Five bosons on Haldane's sphere at 2l = 8 with softened Coulomb repulsion

N = 5 bosons share the 9 orbitals of one Landau level on a sphere, a finite shell with l = 4. That is the value 2l = 2 N − 2 of Laughlin's ν = 1/2 state. With n_m the number of pairs of angular momentum 2l − m (m even), and Haldane's pseudopotentials V_m as coefficients,
H = 0.3974 n₀ + 0.3015 n₂ + 0.2603 n₄ + 0.2409 n₆ + 0.2337 n₈.
These are the rounded values for 1/√(r² + 4) (in units of e²/εℓ) in the n = 0 Landau level, with r the chord in magnetic lengths ℓ and radius √4. There is no neutralizing background. Bound the ground-state energy E.

Bounds are rounded outwards (lower ones down, upper ones up), and the certificate's constant down. Gaps come from the printed numbers, and the shares of the excess are rounded to sum to 100%.

The 5 numbers n_m ≥ 0 sum to 10. Spread evenly over the pair states they give 3.2125, the mean energy of all 1,287 states. The occupations 200010002 of the L_z orbitals give E ≤ 2.9745. An unrestricted condensate (70 ms) gives E ≤ 3.0911. The best vector in 73 occupation states (5 ms) gives E ≤ 2.8047. Gaps to the best upper bound are given as shares of the 0.4078 gained below that mean.

Minimizing ⟨H⟩ over mean n_m, under conditions that every state obeys, bounds E from below. The rank-k density multipole has the square G_k = 5 + 2 Σ R_k(m) n_m ≥ 0, where the 6j symbol in R_k(m) = 9(−1)^m{4 4 8−m; 4 4 k} makes it a polynomial in x = (8 − m)(9 − m)/40 − 1: R₁ = x, R₂ = (120 x² + 3 x − 40)/77.
With G₁ alone, the minimum 2.7902 has n₂ = 50/11 and n₄ = 60/11, where R₁ ≈ 0.050, −0.500 and G₁ = 0. Dually, with rounded multipliers, every V_m ≥ 0.2977 + 0.0749 R₁, and Σ R_k n_m ≥ −2.5, so E ≥ 10·0.2977 − 2.5·0.0749 ≥ 2.7897.
With G₁ and G₂ alone, the minimum 2.7988 has n₂ ≈ 5.27, n₄ = 130/33 and n₈ = 50/63, where R₂ ≈ −0.514, −0.149, 1.000 and G₁ = G₂ = 0. Dually, again with rounded multipliers, every V_m ≥ 0.3041 + 0.0837 R₁ + 0.0133 R₂, so E ≥ 10·0.3041 − 2.5·0.0970 ≥ 2.7985.
Each row gives the bound, and the multipole that its minimum violates most, both from unrounded n_m.
conditions | E ≥ | gap | worst multipole | time
G_k, k ≤ 1 | 2.7902 | 3.6% | G₂ = −1.3 | <1 ms
G_k, k ≤ 2 | 2.7988 | 1.4% | all ≥ 0 | <1 ms
Onsager's choice, subtracting the potential's own multipole expansion, gives 2.7835 (gap 5.2%).

A rounded certificate for the full linear program subtracts
0.0418 G₁ + 0.0066 G₂
from H, leaving the constant −0.242000 and pair energies ≥ 0.304071. So E ≥ 10·0.304071 − 0.242000 ≥ 2.7987. The best trial state's excess of 0.0060 over that sits, by unrounded values, in G₂ (87%) and n₆ (9%), with the other 4% in smaller terms. The unrounded certificate, which isn't printed, proves the stronger 2.7988.

In all, 2.7988 ≤ E ≤ 2.8047, with the lower bound from the unrounded certificate.

The mean n_m at each optimum, and the structure factor from all the unrounded n_m (uncertified):
m | x | spread evenly | linear program | best trial
0 | 0.80 | 3.78 | 0 | 0.003
2 | 0.05 | 2.89 | 5.27 | 5.83
4 | −0.50 | 2.00 | 3.94 | 2.27
6 | −0.85 | 1.11 | 0 | 1.57
8 | −1.00 | 0.22 | 0.79 | 0.33
G_k/5 for k = 1, …, 8, linear program: 0, 0, 1.10, 1.71, 1.11, 2.33, 1.41, 1.48.
Best trial: 0.00, 0.16, 0.80, 1.67, 1.86, 1.63, 1.51, 1.55.

Adding ⟨H⟩ ≤ 2.8047 and extremizing each quantity proves that every ground state has ⟨n₀⟩ ≤ 0.30, 4.06 ≤ ⟨n₂⟩ ≤ 5.90, 4.82 ≤ ⟨G₅⟩ ≤ 10.64 and G₁ ≤ 0.139. As L(L + 1) = 20 G₁, its angular momentum is L ≤ 1, out of a possible 20.